Ground-state conditions on ⟨X⟩ for the transverse-field Ising antiferromagnet on a 3/8-depleted triangular lattice, J = (1, 1, 1, 1), h = 4

Spins 1/2 with Pauli matrices X, Y, Z sit on an infinite triangular lattice with 3/8 of its sites removed. Its 2D cell has ten sites (A1, A2, B1 to B4, C1 to C4), and C3(−1,1) is C3 shifted by (−1,1) cells. Each cell's 16 bonds form four symmetry classes:
class 1, J₁ = 1: B1–C1, B2–C3(−1,1), B3–C2(1,0), B4–C4(0,−1) (making dimers)
class 2, J₂ = 1: B1–C2, B2–C4, B3–C1, B4–C3 (making dimers)
class 3, J₃ = 1: A1–C1, A1–C3, A2–C2, A2–C4 (making three-site paths)
class 4, J₄ = 1: A1–B3, A1–B4, A2–B1, A2–B2 (making three-site paths)
H = Σ J ZᵢZⱼ − h Σ Xᵢ counts each bond once, with h = 4. Bound x(B), the mean of ⟨X⟩ over the B sites, from both sides, for every periodic state that has the least energy per site, e.

Bounds and ranges are rounded outwards (lower ends down, upper ends up). Widths and percentages come from the printed numbers.

Let z₁, z₂, z₃, z₄ be the means of ⟨ZZ⟩ over each class and x(A), x(B), x(C) those of ⟨X⟩ over each letter's sites. Then e = 0.4 z₁ + 0.4 z₂ + 0.4 z₃ + 0.4 z₄ − 0.8 x(A) − 1.6 x(B) − 1.6 x(C). A ground state is stationary, ⟨[H, O]⟩ = 0 for any local O. It is also stable, ⟨P†[H, P]⟩ ≥ 0, as no local operator P can lower its energy (Bratteli–Kishimoto–Robinson). Both conditions are linear in the state, so they survive averaging over symmetries.

Call B1 site 0 and its neighbours C1, C2, A2 sites 1 to 3. Then
  [H, Z₀]/2i = 4Y₀
  [H, Y₀]/2i = −4Z₀ − X₀Z₁ − X₀Z₂ − X₀Z₃
For P = aZ₀ + ibY₀, stability reads a²(4x(B)) + 2ab(4) + b²(4x(B) − z₁ − z₂ − z₄) ≥ 0 for all real a and b. So x(B) > 0 and, since |⟨ZZ⟩| ≤ 1, the determinant gives 4x(B)² + 3x(B) ≥ 4. That alone proves x(B) ≥ 0.693.
Stationarity of Y₀Z₁, with equivalent strings merged, is
  −x(B) + 4⟨Y₀Y₁⟩ − 4z₁ − ⟨X₀Z₁Z₂⟩ − ⟨X₀Z₁Z₃⟩ = 0.

Any state bounds e from above. These repeat a unit along the given cell vectors, perhaps with commuting or disjoint gates on top, so that interval arithmetic can evaluate them on the infinite lattice.
optimized unit | repeated by | e ≤
ten unentangled spins | (1,0) (0,1) | −4 + 10⁻⁶
ten spins with 16 commuting gates exp(−iθSᶻSᶻ), one a bond, in local axes | (1,0) (0,1) | −4.0897
two 10-site clusters | (1,1) (1,−1) | −4.0726
one 10-site cluster joined by two 4-site gates | (1,0) (0,1) | −4.0914

The matrix ⟨P†Q⟩ over any list of operators is positive semidefinite in every state. A ground state averaged over symmetries keeps its energy, so entries can be equated under translations and 4 point operations, and many vanish or coincide by spin symmetries and time reversal. Optimizing over the remaining entries, or moments, is a semidefinite program, whose dual certificate is verified in interval arithmetic. Lists are centred on A1, B1 and C1, with 1 included, and reach is the sum of an operator's sites' distances from the centre, in bonds. This positivity uses X, Y, Z to reach 2 (27+27+27); H's own bond strings to reach 4 (10+11+11); other Pauli strings on bonds to reach 2 (48+32+32); products of spins two steps apart to reach 2 (72+63+63). Stability uses X, Y, Z to reach 1 (15+12+12); bond strings to reach 1 (36+27+27). The equations come from those short products O of two listed operators whose commutator needs no new moment. Each row minimizes and maximizes x(B), and also e where no trial energy is assumed.
row | constraints | moments | equations | x(B) | width, of the possible 2 | e | seconds for x(B)
1 | positivity, and e at most the unentangled state's | 1336 | 0 | 0.893 to 1.000 | 5.4% | ≥ −4.0921 | 3
2 | positivity, and e at most the best trial state's | 1336 | 0 | 0.975 to 0.984 | 0.45% | ≥ −4.0921 | 3
3 | positivity and stationarity, with no trial state | 1336 | 72 | −0.987 to 0.988 | 99% | −4.0921 to 4.1125 | 3
4 | row 3, and stability for P on one site | 1336 | 72 | 0.951 to 0.981 | 1.5% | −4.0921 to −4.0028 | 3
5 | row 3, and stability for sums of one-site operators | 1336 | 72 | 0.977 to 0.981 | 0.20% | −4.0921 to −4.0856 | 3
6 | row 5, with bond strings in those sums | 1336 | 72 | 0.979 to 0.981 | 0.10% | −4.0921 to −4.0913 | 4
7 | row 6 without stationarity | 1336 | 0 | 0.979 to 0.981 | 0.10% | −4.0921 to −4.0913 | 4
8 | row 6, and e at most the best trial state's | 1336 | 72 | 0.979 to 0.981 | 0.10% | ≥ −4.0921 | 5
9 | row 8 with longer lists | 3590 | 304 | 0.979 to 0.980 | 0.050% | ≥ −4.0919 | 46

Row 9 takes X, Y, Z to reach 3 (51+48+48); three-spin products to reach 2 (162+81+81) for positivity and X, Y, Z to reach 2 (27+27+27) for stability. The trial energy alone (row 2) leaves a window of 0.009, stability and stationarity alone (row 6) leave 0.002, and together (row 8) they leave 0.002.

The rows' certificates aren't printed. Row 9 gives the best lower bound on e, and a trial state the best upper one. So −4.0919 ≤ e ≤ −4.0914. Diagonalizing 10 sites with periods (1,0) (0,1) gives an uncertified −4.0924, which the lower bound rules out for the infinite lattice.
The result is 0.979 ≤ x(B) ≤ 0.980, from row 9. The unentangled state has 1.000, which is ruled out, and the best trial state has 0.980. Row 8 also bounds other symmetry-averaged means:
mean | proved range
z₁ | −0.129 to −0.125
z₂ | −0.106 to −0.102
z₃ | −0.106 to −0.103
ZZ on A1–C2(1,0) (2 steps apart) | 0.013 to 0.025
ZZ on A1–B1 (2 steps apart) | 0.013 to 0.025
ZZ on A1–B1(1,0) (3 steps apart) | −0.034 to 0.022

At other fields, row 6 needs no trial state to give:
h | x(B) | e | width of e's range, relative to its lower end
1 | 0.627 to 0.833 | −1.3096 to −1.2411 | 5.2%
2 | 0.920 to 0.934 | −2.1729 to −2.1648 | 0.37%
3 | 0.964 to 0.967 | −3.1200 to −3.1180 | 0.064%
5 | 0.986 to 0.987 | −5.0748 to −5.0744 | 0.0079%
6 | 0.990 to 0.991 | −6.0630 to −6.0627 | 0.0049%
8 | 0.994 to 0.995 | −8.0479 to −8.0477 | 0.0025%